The transverse-field Ising model on a pair of 6-rings joined by one bond, at Γ = 2

With Pauli matrices on 12 sites, H = C − Γ Σ Xᵢ and C = Σ J ZᵢZⱼ over 13 bonds:
J = 1 on 1–2, 1–6, 1–7, 2–3, 3–4, 4–5, 5–6, 7–8, 7–12, 8–9, 9–10, 10–11, 11–12
Bound the lowest energy E₀.

Bounds are rounded outwards (lower ones down, upper ones up), and the values g(b) are rounded down before they are summed. Errors come from the printed bounds.

C is least, −13, in 2 configurations, such as {2,4,6,7,9,11} down. So −13 − 12×2 = −37 ≤ E₀ ≤ −24, the energy with every X = 1. Give each site half of its bonds' energy, of size at most ½Σ|J|. Xᵢ anticommutes with that, so E₀ ≥ −10×√(2² + 1²) − 2×√(2² + 1.5²) ≥ −27.361.

No off-diagonal element is positive, so E₀ ≥ min Hψ/ψ over configurations, for any ψ > 0 (Barta). Take ψ = r^(C/2) with r = 0.788. If flipping site i raises C by 2bᵢ, then Hψ/ψ = Σ g(bᵢ) with g(b) = −b/2 − 2×0.788ᵇ, which is at least −2.479 at b = 3, −2.242 at 2, −2.076 at 1, −2 at 0, −2.039 at −1, −2.221 at −2, −2.588 at −3. The worst configuration at each value of C:
C | configurations | down spins of the worst | Hψ/ψ
−13 | 2 | {2,4,6,7,9,11} | 2g(3) + 10g(2) ≥ −27.378
−11 | 2 | {1,3,5,7,9,11} | 10g(2) + 2g(1) ≥ −26.572
−9 | 60 | {2,4,6,7,9} | 2g(3) + 7g(2) + 2g(0) + g(−2) ≥ −26.873
−7 | 60 | {2,4,6,9,11} | 8g(2) + g(1) + 2g(0) + g(−3) ≥ −26.6
−5 | 510 | {2,4,6,7} | 2g(3) + 5g(2) + 2g(0) + 3g(−2) ≥ −26.831
−3 | 510 | {3,5,9,11} | 6g(2) + 4g(0) + 2g(−3) ≥ −26.628
−1 | 904 | {1,3,5} | g(3) + 5g(2) + g(−1) + 5g(−2) ≥ −26.833
1 | 904 | {2,4,6} | 5g(2) + g(1) + 5g(−2) + g(−3) ≥ −26.979
3 | 510 | {1,3} | g(3) + 2g(2) + 2g(0) + g(−1) + 6g(−2) ≥ −26.328
5 | 510 | {3,5} | 3g(2) + 2g(0) + 5g(−2) + 2g(−3) ≥ −27.007
7 | 60 | {1} | g(3) + 2g(0) + g(−1) + 8g(−2) ≥ −26.286
9 | 60 | {3} | g(2) + 2g(0) + 7g(−2) + 2g(−3) ≥ −26.965
11 | 2 | {1…6} | 2g(−1) + 10g(−2) ≥ −26.288
13 | 2 | {} | 10g(−2) + 2g(−3) ≥ −27.386
So Barta's bound is E₀ ≥ −27.386.

The eigenvector certifies −25.68156 ≤ E₀ ≤ −25.68155. It has mean X ≈ 0.92, and weight ≈ 0.016 on the 2 minima of C. Optimized Barta and Rayleigh bounds, with sizes counted after symmetry, and errors from that upper end relative to the 1.68155 that it gains below −24:
  log ψ ∝ C (1 parameter): −27.379 (101%) and −25.636 (2.7%)
  a weight per bond (4 parameters): −27.315 (97.1%) and −25.636 (2.7%)
  + ZᵢZⱼ at distance 2 (9 parameters, 0.1 s): −26.130 (27%) and −25.6771 (0.26%)
  + all ZᵢZⱼ (19 parameters, 0.2 s): −25.801 (7.1%) and −25.68120 (0.021%)
  + any function of each bᵢ (20 parameters): −25.763 (4.8%) and −25.68135 (0.012%)
Minimizing ⟨H⟩ subject only to ⟨O†O⟩ ≥ 0 needs no enumeration. It gives −25.765 (5.0%; 61 moments) with O spanned by 1 and single Paulis, −25.765 (5.0%; 101 moments) with bond ZZ too and −25.6850 (0.21%; 474 moments, 0.4 s) with all bond strings.

The two simple lower bounds at other fields, each retuned:
Γ | anticommutation ≥ | r | Barta ≥ | E₀ ≤
0.25 | −13.35 | 0.381 | −13.40 | −13.17
1 | −17.75 | 0.652 | −17.81 | −16.01
3 | −38.34 | 0.8497 | −38.35 | −37.09
10 | −120.73 | 0.9513 | −120.74 | −120.32